Casimir inequalities for the spin-(3/2, 3/2, 1, 1) Heisenberg polyacene strip

Each cell n ∈ ℤ has spins aₙ, bₙ, cₙ and dₙ of lengths 3/2, 3/2, 1 and 1 (ħ = 1), and

H = Σₙ [−aₙ·cₙ − bₙ·dₙ − cₙ·aₙ₊₁ − dₙ·bₙ₊₁ + aₙ·bₙ].

Bound the ground-state energy per cell, e, in exact rationals by adding angular momenta.

Bounds and percentage ranges are rounded outwards (lower ends down, upper ends up). The gap and percentages come from the printed bounds.

Averaged over n, let x = ⟨aₙ·cₙ + bₙ·dₙ + cₙ·aₙ₊₁ + dₙ·bₙ₊₁⟩/4 and y = ⟨aₙ·bₙ⟩, so that e = −4x + y. A block here is two groups of spins, with one coupling inside each and one between them. The pairs in a group of total length A add up to [A(A + 1) − Σs(s + 1)]/2, and groups of lengths A ≥ B have a scalar product in [−B(A + 1), AB]. A block's lowest level, averaged over its images under the lattice's symmetries, is a linear inequality on the means, and a linear program combines these.

Single bonds give x ≤ 3/2 and y ≥ −15/4, so e ≥ −6 − 15/4 = −39/4 = −9.75. Such blocks of three, four, five or six gain nothing in x and y alone.

All two-group blocks of up to six among seven consecutive spins (ordered a₁, b₁, c₁, d₁, a₂, …), with 10 unknowns, stay at −39/4.

From above, take products of blocks in which two groups at full length are coupled to their least total spin. The projection theorem gives the moments, and a bond between blocks has their product. Periods of 1 and 2 cells were searched.
- Single spins, repeated every cell: point a₁, c₁ up and b₁, d₁ down. Then x = 3/2 and y = −9/4, so e ≤ −33/4 = −8.25.
- Pairs: nothing lower was found.
- Up to five spins: nothing lower was found.

Numerically, locally translation-invariant density matrices on 7 spins certify e ≥ −8.929 (3 s for the best cluster tried), and a matrix-product state of bond dimension 32 certifies e ≤ −8.787 (2 s). The gap between the rational bounds −39/4 and −33/4 is 1.50, about 17% of |e| ≈ 8.787. By the numerical bounds, the rational lower bound's own error is 54 to 65% of that gap.

The matrix-product state has x = 1.442 and y = −3.018 (uncertified). Its excess over −39/4 is the sum of each inequality's slack times its multiplier:

inequality | slack | multiplier | product
x ≤ 3/2 | 0.058 | 4 | 0.232
y ≥ −15/4 | 0.732 | 1 | 0.732

These products, from the rounded means, add up to 0.964.